Rydberg blockade on a 23-site patch of the honeycomb lattice, at detuning Δ = 4

23 atoms sit on a triangular grid of spacing 1 (dots are empty):
   .   1   2   .   .   .
 .   3   .   4   5   .   .
   .   6   7   .   8   9
10  11   .  12  13   .  14
   .  15  16   .  17  18
 .  19   .  20  21   .   .
   .  22  23   .   .   .
A radius of 2.3 blockades 92 pairs. No such pair may be doubly excited. In units of half the Rabi frequency, H = −Σ σˣᵢ − Δk on the allowed configurations, where k counts excited atoms and Δ = 4. Bound the lowest energy E₀.

Bounds, including those on Hψ/ψ, ⟨k⟩ and the cliques' levels, are rounded outwards (lower ones down, upper ones up) unless marked ≈. Widths come from the printed bounds.

Keeping the blockade only inside the cliques {1,2,3,4,6,7}, {5,12}, {8,9,13,14,17,18}, {10,11}, {15,16,19,20,22,23}, {21} enlarges the space, which can only lower the energy. Each clique is then a superatom whose drive grows as √size, with lowest level −(4 + √(16 + 4×6))/2 > −5.163, −(4 + √(16 + 4×2))/2 > −4.45 and −(4 + √(16 + 4×1))/2 > −4.237, so E₀ ≥ −3×5.163 − 2×4.45 − 4.237 = −28.626.

Off-diagonal elements are ≤ 0, so E₀ ≥ min Hψ/ψ for any ψ > 0 (Barta). The N(k) configurations with k excitations leave at most F(k) atoms free to be excited. Take ψ = 1.25ᵏ. Then Hψ/ψ (last column) is lowest for an excited set that leaves the most free:
k | N | such a set | its free atoms | F | −k/1.25 − 4k − 1.25F ≥
0 | 1 | {} | {1…23} | 23 | −28.75
1 | 23 | {1} | {5,8…23} | 17 | −26.05
2 | 161 | {1,10} | {5,8,9,12,13,14,16,17,18,20,21,22,23} | 13 | −25.85
3 | 406 | {1,5,14} | {10,11,15,16,19…23} | 9 | −25.65
4 | 319 | {1,5,10,14} | {16,20,21,22,23} | 5 | −25.45
5 | 62 | {1,5,14,21,22} | {10,11} | 2 | −26.5
6 | 2 | {1,5,10,14,21,22} | {} | 0 | −28.8
So this ψ gives E₀ ≥ −28.80. From above, ψ = 19ᵏ weights the rows by N×361ᵏ, mostly k = 5 (7.9%) and k = 6 (92.0%). The unrounded weights give ⟨k⟩ ≥ 5.918, so E₀ ≤ −(4 + 2/19)⟨k⟩ ≤ −24.29.

Now let ψ be any function of k. Barta gives E₀ ≥ −27.03 if every ratio r(k) = ψ(k+1)/ψ(k) has F(k)r(k) ≤ 27.03 − 4k − k/r(k−1). Rounding each down:
  r(0) = 27.03/23 → 1.175
  r(1) = (27.03 − 4 − 1/1.175)/17 → 1.304
  r(2) = (27.03 − 8 − 2/1.304)/13 → 1.345
  r(3) = (27.03 − 12 − 3/1.345)/9 → 1.422
  r(4) = (27.03 − 16 − 4/1.422)/5 → 1.643
  r(5) = (27.03 − 20 − 5/1.643)/2 → 1.993
and finally 27.03 − 24 − 6/1.993 ≈ 0.019 ≥ 0. This is a tridiagonal eigenproblem with squared off-diagonals (k+1)F(k) = 23, 34, 39, 36, 25, 12. Rayleigh's upper bound replaces F(k) by its mean (k+1)N(k+1)/N(k), giving 23, 2²×161/23 ≈ 28.0, 3²×406/161 ≈ 22.7, 4²×319/406 ≈ 12.6, 5²×62/319 ≈ 4.86, 6²×2/62 ≈ 1.16.

Or each excited atom brings its own factor:
atoms | neighbours | factor | true occupation ≈
1, 22 | 1: {2,3,4,6,7} | 2.96 | 0.94
10 | 10: {3,6,11,15,19} | 2.18 | 0.46
14 | 14: {8,9,13,17,18} | 2.97 | 0.95
2, 23 | 2: {1,3…7} | 0.75 | 0.0002
9, 18 | 9: {5,8,13,14,17,18} | 0.64 | 0.0002
3, 19 | 3: {1,2,4,6,7,10,11} | 0.39 | 0.0003
5, 21 | 5: {2,4,7,8,9,12,13} | 3.01 | 0.94
11 | 11: {3,6,7,10,12,15,16,19} | 2.18 | 0.45
4, 20 | 4: {1,2,3,5,6,7,8,12,13} | 0.29 | 0.0002
8, 17 | 8: {4,5,7,9,12,13,14,17,18} | 0.27 | 0.0002
6, 15 | 6: {1,2,3,4,7,10,11,12,15,16} | 0.39 | 0.0003
7, 16 | 7: {1…6,8,11,12,13,15,16} | 0.29 | 0.0001
12 | 12: {4…8,11,13,15,16,17,20,21} | 0.69 | 0.0001
13 | 13: {4,5,7,8,9,12,14,16,17,18,20,21} | 0.14 | <0.0001
Of the 974 configurations, none is worse than the first of these three:
  {2,11,13,23} excited, none free: −16 − 2/0.75 − 1/2.18 − 1/0.14 ≥ −26.269
  {2,10,13,23} excited, none free: −16 − 2/0.75 − 1/2.18 − 1/0.14 ≥ −26.269
  {2,13,23} excited, {10,11} free: −12 − 2/0.75 − 1/0.14 − 2×2.18 ≥ −26.170
So E₀ ≥ −26.269, against −28.80 with one factor.

Barta's and Rayleigh's bounds, each optimized separately, with parameters counted after symmetry and widths relative to the 1.6408 that driving provably gains below −24:
  ψ(k), from the two tridiagonal eigenvalues (6 parameters): [−27.0202, −24.3190], 165%
  a factor per excited atom (14 parameters): [−26.1367, −25.6402], 30%
  × a function of k (19 parameters): [−25.7187, −25.6404], 4.8%
  × a factor per free atom (31 parameters, 0.2 s): [−25.6453, −25.6407], 0.28%
  × pair factors at distance 2 in the blockade graph (79 parameters, 0.9 s): [−25.6423, −25.6407], 0.098%
  eigenvector (all 974 configurations): [−25.6409, −25.6408]

With 79 parameters, the ψ found by minimizing ⟨H⟩ has min Hψ/ψ ≈ −28.74, while Barta's best ψ has ⟨H⟩ ≈ −25.64055.

Eigenvectors also give E₀ ≥ −24.238 at Δ = 3.75 and −27.0538 at 4.25. By concavity in Δ, the ground state's ⟨k⟩ lies between 4(25.6408 − 24.238) = 5.6112 and 4(27.0538 − 25.6408) = 5.652. So a measurement finds one of the 2 maximum independent sets with probability ≥ ⟨k⟩ − 5 ≥ 0.6112 (numerically 0.69).